Rydberg blockade on a king's graph with vacancies (30 atoms), at detuning Δ = 2

30 atoms sit on a square grid of spacing 1 (dots are empty):
  1  2  3  4  .  5
  6  .  7  8  9  .
 10 11 12 13 14 15
  . 16  . 17 18 19
 20 21 22 23  . 24
 25 26 27 28 29 30
A radius of 1.6 blockades 72 pairs. No such pair may be doubly excited. In units of half the Rabi frequency, H = −Σ σˣᵢ − Δk on the allowed configurations, where k counts excited atoms and Δ = 2. Bound the lowest energy E₀.

Bounds, including those on Hψ/ψ, ⟨k⟩ and the cliques' levels, are rounded outwards (lower ones down, upper ones up). Widths come from the printed bounds.

Keeping the blockade only inside the cliques {1,2,6}, {3,4,7,8}, {5,9}, {10,11,16}, {12,13,17}, {14,15,18,19}, {20,21,25,26}, {22,23,27,28}, {24,29,30} enlarges the space, which can only lower the energy. Each clique is then a superatom whose drive grows as √size, with lowest level −(2 + √(4 + 4×4))/2 > −3.237, −(2 + √(4 + 4×3))/2 = −3 and −(2 + √(4 + 4×2))/2 > −2.733, so E₀ ≥ −4×3.237 − 4×3 − 2.733 = −27.681.

Off-diagonal elements are ≤ 0, so E₀ ≥ min Hψ/ψ for any ψ > 0 (Barta). The N(k) configurations with k excitations leave at most F(k) atoms free to be excited. Take ψ = 0.81ᵏ. Then Hψ/ψ (last column) is lowest for an excited set that leaves the most free:
k | N | such a set | its free atoms | F | −k/0.81 − 2k − 0.81F ≥
0 | 1 | {} | {1…30} | 30 | −24.3
1 | 30 | {5} | {1,2,3,4,6,7,8,10…30} | 28 | −25.92
2 | 363 | {1,5} | {3,4,7,8,10…30} | 25 | −26.72
3 | 2310 | {1,5,10} | {3,4,7,8,12,13,14,15,17…30} | 22 | −27.53
4 | 8466 | {1,5,10,30} | {3,4,7,8,12,13,14,15,17…23,25,26,27,28} | 19 | −28.33
5 | 18,427 | {1,3,5,10,12} | {14,15,18…30} | 15 | −28.33
6 | 23,733 | {1,3,5,10,12,30} | {14,15,18…23,25,26,27,28} | 12 | −29.13
7 | 17,448 | {1,3,5,10,12,14,24} | {20,21,22,23,25,26,27,28} | 8 | −29.13
8 | 6683 | {1,3,5,10,12,14,20,24} | {22,23,27,28} | 4 | −29.12
9 | 1021 | {1,3,5,10,12,14,20,22,24} | {} | 0 | −29.12
So this ψ gives E₀ ≥ −29.13. From above, ψ = 1.3ᵏ weights the rows by N×1.69ᵏ ≈ 1, 50.7, 1037, 11,150, 69,060, 254,032, 552,933, 686,993, 444,698, 114,817. The unrounded weights give ⟨k⟩ ≥ 6.698, so E₀ ≤ −(2 + 2/1.3)⟨k⟩ ≤ −23.70.

Now let ψ be any function of k. Barta gives E₀ ≥ −28.95 if every ratio r(k) = ψ(k+1)/ψ(k) has F(k)r(k) ≤ 28.95 − 2k − k/r(k−1). Rounding each down:
  r(0) = 28.95/30 → 0.965
  r(1) = (28.95 − 2 − 1/0.965)/28 → 0.925
  r(2) = (28.95 − 4 − 2/0.925)/25 → 0.911
  r(3) = (28.95 − 6 − 3/0.911)/22 → 0.893
  r(4) = (28.95 − 8 − 4/0.893)/19 → 0.866
  r(5) = (28.95 − 10 − 5/0.866)/15 → 0.878
  r(6) = (28.95 − 12 − 6/0.878)/12 → 0.843
  r(7) = (28.95 − 14 − 7/0.843)/8 → 0.83
  r(8) = (28.95 − 16 − 8/0.83)/4 → 0.827
and finally 28.95 − 18 − 9/0.827 ≈ 0.067 ≥ 0. This is a tridiagonal eigenproblem with squared off-diagonals (k+1)F(k) = 30, 56, 75, 88, 95, 90, 84, 64, 36. Rayleigh's upper bound replaces F(k) by its mean (k+1)N(k+1)/N(k), giving 30, 2²×363/30 ≈ 48.4, 3²×2310/363 ≈ 57.3, 4²×8466/2310 ≈ 58.6, 5²×18427/8466 ≈ 54.4, 6²×23733/18427 ≈ 46.4, 7²×17448/23733 ≈ 36.0, 8²×6683/17448 ≈ 24.5, 9²×1021/6683 ≈ 12.4.

Barta's and Rayleigh's bounds, each optimized separately, with parameters counted after symmetry and widths relative to the 7.0499 that driving provably gains below −18:
  ψ(k), from the two tridiagonal eigenvalues (9 parameters): [−28.9415, −23.7622], 73%
  a factor per excited atom (30 parameters, 0.8 s): [−27.6289, −24.8688], 39%
  × a function of k (38 parameters, 4 s): [−27.4127, −24.8747], 36%
  × a factor per free atom (64 parameters, 19 s): [−25.8232, −25.0258], 11%
  eigenvector (all 78,482 configurations, 1 s): [−25.0500, −25.0499]

Elsewhere ψ(k) gives [−6.62, −5.89] at Δ = −4, [−17.45, −13.64] at Δ = 0 and [−181.79, −180.61] at Δ = 20. For large Δ the ends approach −9Δ − 36/Δ and −9Δ − 12.4/Δ.